Cutting a C₁₀H₁₀ non-Kekulé diradical with one octagon into fragments: lower bounds in the Hubbard model

The molecule is C₁₀H₁₀, with the SMILES [CH2]C1=CC=CC([CH2])=CC=C1. Its 10 carbons, numbered in that order, have one π orbital each, and the 10 bonds are 1–2–…–7, 8–9–10, 2–10 and 6–8. The Hamiltonian is H = −t Σ hᵢⱼ + U Σ nᵢ↑nᵢ↓, where hᵢⱼ = Σσ (c†ᵢσ cⱼσ + h.c.) hops along a bond. Here t = 1 and U = 8, so energies are in units of t.

We bound E₀, the lowest energy of this finite lattice model with 10 π electrons, using interacting pieces of at most five atoms.

Bounds are rounded outwards (lower ones down, upper ones up). Gaps and percentages come from the printed numbers.

From above, the best determinant found, with Sᶻ = 1, gives −2.453 and a Lanczos vector of spin 1 over 63,504 determinants gives E₀ ≤ −3.169, with a hopping energy of −5.99. For a lower bound, put xᵢ = nᵢ − 1 and qᵢ = xᵢ²/2. Since Σxᵢ = 0, the on-site terms equal 8Σqᵢ. If H is cut into pieces, E₀ is at least the sum of their lowest eigenvalues, each taken over all electron numbers N and spins S (Anderson's bound).

Start with the bonds. Each term is shared equally among those of the 10 pieces that contain it. Like pieces share a row.

piece | how many | N, S | energy ≥
−h₁₂ + 8q₁ + (8/3)q₂ | 2 | 2, 0 | −0.6667
−h₂₃ + (8/3)q₂ + 4q₃ | 4 | 2, 0 | −0.9368
−h₃₄ + 4(q₃ + q₄) | 4 | 2, 0 | −0.8285

So E₀ ≥ −2×0.6667 − 4×0.9368 − 4×0.8285 = −8.3946. The pieces' ground states disagree: ⟨q₂⟩ is 0.050 in {1, 2} but 0.090 in {2, 10} (the symmetry-averaged trial state has 0.049). Moving a little of a term to the piece where it contributes the higher energy raises the sum.

The next table tunes the shares, then adds a free-electron piece that spans the whole graph (its minimum is −Σ|one-electron levels|), and then lets overlapping pieces trade terms Sᵢ·Sⱼ, xᵢxⱼ and longer hops that cancel in the sum. A piece that lies inside a larger one is dropped.

pieces | how many | atoms in each | equal | tuned | free piece | trades | gap/hopping energy | seconds
bonds | 10 | 2 | −8.395 | −8.285 | −7.871 | −7.871 | 78% | 0.5
stars (an atom and its neighbours) | 8 | 3–4 | −4.803 | −3.849 | −3.849 | −3.757 | 9.8% | 1.1
connected triples | 12 | 3 | −5.215 | −4.373 | −4.373 | −4.322 | 19% | 1.5
connected sets of four | 14 | 4 | −4.948 | −3.629 | −3.629 | −3.500 | 5.5% | 3.3
bonds with all their neighbours | 8 | 4–5 | −4.511 | −3.500 | −3.500 | −3.425 | 4.3% | 2.4

For the bonds with all their neighbours, the three steps remove 75%, 0% and 6% of the equal shares' gap.

Here is a whole certificate on the bonds with all their neighbours, with the shares from the column “trades” rounded. One piece is left with no terms. Copies are images under the symmetries of H. A piece's slack is its mean in the symmetry-averaged trial state less its bound.

piece | copies | N, S | energy ≥ | slack
−0.5h₁₂ − 0.43h₂₃ − 0.32h₂,₁₀ − 0.37h₃₄ + 4q₁ + 3.99q₂ + 4.64q₃ + 0.39q₄ − 0.01q₁₀ + 0.85x₁x₃ − 0.85x₁x₁₀ + 0.96x₂x₃ − 0.02x₂x₄ − 0.47x₂x₁₀ − 0.48x₃x₄ − 0.11S₁·S₃ + 0.11S₁·S₁₀ + 0.1S₂·S₃ + 0.14S₂·S₄ + 0.09S₂·S₁₀ − 0.12S₃·S₄ | 4 | 5, 3/2 | −0.531 | 0.037
−0.25h₂₃ − 0.43h₃₄ − 0.2h₄₅ + 0.01q₂ + 3.12q₃ + 3.61q₄ + 0.25q₅ − 0.49x₂x₃ + 0.02x₂x₄ + 0.05x₃x₄ + 0.43x₄x₅ − 0.19S₂·S₃ − 0.14S₂·S₄ − 0.02S₃·S₄ + 0.14S₄·S₅ | 4 | 4, 1 | −0.333 | 0.034

So E₀ ≥ −4×0.531 − 4×0.333 = −3.456. The slacks of all copies add up to 0.284, which is this certificate's gap up to rounding, and 52% of that lies in the piece on {1, 2, 3, 4, 10} and its images. The best entry in the table of all the cuts gives −3.425 ≤ E₀ ≤ −3.169.